Casimir bounds for Fe₁₀ as a 10-site fragment of the triangular lattice

Sites 1, 2, 4, 5, 7, 8, 9, 10 are Fe³⁺ (s = 5/2); sites 3, 6 are Fe²⁺ (s = 2). H = Σ J Sᵢ·Sⱼ over 14 bonds (model values, cm⁻¹):
J = 40 on 1–2, 1–4, 2–5, 4–7, 4–8, 5–9, 5–10, 7–8, 8–9, 9–10
J = −4 on 3–4, 3–7, 5–6, 6–10
Bound E₀, the lowest of its 4.2×10⁷ energies, by splitting H into solvable pieces.

Bounds are rounded outwards (lower ones down, upper ones up). Gaps, the slack and its shares come from the printed numbers.

If H is a sum of pieces, E₀ is at least the sum of their lowest eigenvalues. S(A) sums the spins on the sites A, so S(A)² = Σ s(s+1) + 2Σ Sᵢ·Sⱼ. Two such spins of sizes a and b, coupled to c (written a ⊗ b → c), have S(A)·S(B) = [c(c+1) − a(a+1) − b(b+1)]/2. Images are under (1 2)(3 6)(4 5)(7 10)(8 9).

Minimizing each bond, E₀ ≥ −10×40×(5/2)×(5/2 + 1) − 4×4×2×(5/2) = −3580. That would need S₄·S(1,7,8) = −3×8.75 = −26.25, below its minimum −21.25.

A star is a site with some of its neighbours. A linear program shares the couplings among stars:
  20 S₄·S(1,7,8) ≥ −20×(5/2)×(15/2 + 1) = −425; likewise S₅·S(2,9,10)
  20 S₈·S(4,7,9) ≥ −20×(5/2)×(15/2 + 1) = −425; likewise S₉·S(5,8,10)
  20 S₁·S(2,4) ≥ −20×(5/2)×(5 + 1) = −300; likewise S₂·S(1,5)
  20 S₇·S(4,8) ≥ −20×(5/2)×(5 + 1) = −300; likewise S₁₀·S(5,9)
  −4 S₃·S₄ ≥ −4×2×(5/2) = −20; likewise S₅·S₆
  −4 S₃·S₇ ≥ −4×2×(5/2) = −20; likewise S₆·S₁₀
Pairs in several pieces get their full J: 2×20 = 40 on 1–2, 1–4, 4–7, 4–8, 7–8, 8–9 (and pairs equivalent by symmetry). So E₀ ≥ −2×425 − 2×425 − 2×300 − 2×300 − 2×20 − 2×20 = −2980. No weights do better: ⟨Sᵢ·Sⱼ⟩ = −8.75 on 1–2, 4–7, 5–10, 8–9; −6.25 on 1–4, 2–5, 4–8, 5–9, 7–8, 9–10; 5 on 3–4, 3–7, 5–6, 6–10 obeys all such inequalities at this energy. But it makes S(4,7,8)² = 26.25 + 2×(−8.75 − 2×6.25) = −16.25, below its minimum 0.75.

Adding triangles:
  20 S₁·S(2,4) ≥ −20×(5/2)×(5 + 1) = −300; likewise S₂·S(1,5)
  20 S(4,7,8)² ≥ 20×(1/2)×(3/2) = 15; likewise S(5,9,10)²
  20 S₁·S₄ ≥ −20×(5/2)×(5/2 + 1) = −175; likewise S₂·S₅
  −4 S₃·S₄ ≥ −4×2×(5/2) = −20; likewise S₅·S₆
  −4 S₃·S₇ ≥ −4×2×(5/2) = −20; likewise S₆·S₁₀
  40 S₈·S₉ ≥ −40×(5/2)×(5/2 + 1) = −350
Pairs in several pieces get their full J: 2×20 = 40 on 1–2, 1–4 (and pairs equivalent by symmetry). Subtract the squares' s(s+1) terms, 120×8.75 = 1050. So E₀ ≥ −2×300 + 2×15 − 2×175 − 2×20 − 2×20 − 350 − 1050 = −2400. Bicliques such as S(3,8)·S(4,7) gain nothing.

S(A)², S(B)² and S(A)·S(B) commute, so mixed pieces are solvable too, bonded or not:
  20 S₄·S(1,7,8) + 4.6 S(1,7,8)² is least at 5/2 ⊗ 9/2 → 2: 20×(−13.75) + 4.6×24.75 = −161.15 [2 images]
  20 S₈·S(4,7,9) + 4.6 S(4,7,9)² is least at 5/2 ⊗ 9/2 → 2: 20×(−13.75) + 4.6×24.75 = −161.15 [2 images]
  20 S₁·S(2,4) ≥ −20×(5/2)×(5 + 1) = −300; likewise S₂·S(1,5)
  −9.2 S₁·S(7,8) + 5.4 S(7,8)² is least at 5/2 ⊗ 2 → 9/2: −9.2×5 + 5.4×6 = −13.6 [2 images]
  −4 S₃·S(4,7) + 1.5 S(4,7)² is least at 2 ⊗ 2 → 4: −4×4 + 1.5×6 = −7 [2 images]
  −9.2 S₈·S(5,10) + 3.9 S(5,10)² is least at 5/2 ⊗ 2 → 9/2: −9.2×5 + 3.9×6 = −22.6 [2 images]
Pairs in several pieces get their full J: 2×20 = 40 on 1–2, 1–4, 4–8, 8–9; 9.2 − 9.2 = 0 on 1–7, 1–8, 4–9, 7–9; 20 + 9.2 + 7.8 + 3 = 40 on 4–7; 20 + 10.8 + 9.2 = 40 on 7–8 (and pairs equivalent by symmetry). Subtract the squares' s(s+1) terms, 98.4×8.75 = 861. So E₀ ≥ −2×161.15 − 2×161.15 − 2×300 − 2×13.6 − 2×7 − 2×22.6 − 861 = −2192.

Any state's mean energy bounds E₀ from above. A collinear state with 2, 3, 4, 7, 9 down frustrates 4–7, 5–10 and gives −8×250 − 4×20 + 2×250 = −1580. In a coupled state Sᵢ acts as gᵢS(A) (projection theorem), with g = 1 at first. Joining A to B adds the energy K times the product S(A)·S(B), where K = Σ J gᵢgⱼ over the bonds between them:
  Align S(1,5) to 5: g = 1/2.
  Align S(8,10) to 5: g = 1/2.
  S(8,10) with S₉, 5 ⊗ 5/2 → 5/2: product (8.75 − 30 − 8.75)/2 = −15, K = 2×40×(1/2) = 40, energy −600; g scales by (30 − 15)/8.75 = 12/7 and −5/7.
  S(1,5) with S₂, 5 ⊗ 5/2 → 5/2: product (8.75 − 30 − 8.75)/2 = −15, K = 2×40×(1/2) = 40, energy −600; g scales by (30 − 15)/8.75 = 12/7 and −5/7.
  S₇ with S(8,9,10), 5/2 ⊗ 5/2 → 2: product (6 − 8.75 − 8.75)/2 = −5.75, K = 40×(6/7) = 240/7, energy −1380/7; g scales by 1/2 and 1/2.
  S(1,2,5) with S(7,8,9,10), 5/2 ⊗ 2 → 9/2: product (24.75 − 8.75 − 6)/2 = 5, K = 40×(−5/14)×(6/7) + 40×(3/7)×(6/7) = 120/49, energy 600/49; g scales by (8.75 + 5)/24.75 = 5/9 and 4/9.
  S(1,2,5,7,8,9,10) with S₄, 9/2 ⊗ 5/2 → 2: product (6 − 24.75 − 8.75)/2 = −13.75, K = 40×(10/21) + 40×(2/9) + 40×(4/21) = 320/9, energy −4400/9; g scales by (24.75 − 13.75)/6 = 11/6 and −5/6.
  S(1,2,4,5,7,8,9,10) with S₆, 2 ⊗ 2 → 4: product (20 − 6 − 6)/2 = 4, K = −4×(55/63) − 4×(22/63) = −44/9, energy −176/9; g scales by 1/2 and 1/2.
  S(1,2,4…10) with S₃, 4 ⊗ 2 → 2: product (6 − 20 − 6)/2 = −10, K = −4×(−5/12) − 4×(11/54) = 23/27, energy −230/27.
So E₀ ≤ −2×600 − 1380/7 + 600/49 − 4400/9 − 176/9 − 230/27 < −1901.8, with S = 2.

method | certified E₀ | relative gap to −2100.6
14 bonds | ≥ −3580.0 | 70%
+ 42 stars | ≥ −2980.0 | 42%
+ 4 triangles | ≥ −2400.0 | 14%
+ 2 bicliques | ≥ −2400.0 | 14%
12 pieces as above | ≥ −2192.0 | 4.4%
SDP, ⟨O†O⟩ ≥ 0 for O linear in the spins (25 moments, <0.1 s) | ≥ −2510.4 | 20%
SDP, O quadratic (560 moments, 0.4 s) | ≥ −2132.2 | 1.5%
collinear | ≤ −1580.0 | 25%
coupled | ≤ −1901.8 | 9.5%
matrix-product state (80 multiplets kept, S = 0, 4 s) | ≤ −2100.6 | 0

Uncertified ⟨Sᵢ·Sⱼ⟩, averaged over images, in the matrix-product state (coupled state in brackets): −7.28 (−7.50) on 1–2, −7.22 (−7.02) on 1–4, 1.60 (3.83) on 3–4, 2.57 (−0.32) on 3–7, −3.77 (−0.61) on 4–7, −3.20 (−2.07) on 4–8, −4.45 (−6.21) on 7–8, −7.12 (−7.50) on 8–9. The last split's slack, −2100.6 + 2192 = 91.4, divides among its pieces by how far their means in that state (from unrounded correlations) exceed their minima:
piece | mean | minimum | share with images
20 S₁·S(2,4) | −290 | −300 | 22%
−9.2 S₁·S(7,8) + 5.4 S(7,8)² | −4.1 | −13.6 | 21%
20 S₄·S(1,7,8) + 4.6 S(1,7,8)² | −153.4 | −161.15 | 17%
20 S₈·S(4,7,9) + 4.6 S(4,7,9)² | −153.4 | −161.15 | 17%
−9.2 S₈·S(5,10) + 3.9 S(5,10)² | −17.2 | −22.6 | 12%
−4 S₃·S(4,7) + 1.5 S(4,7)² | −1.8 | −7 | 11%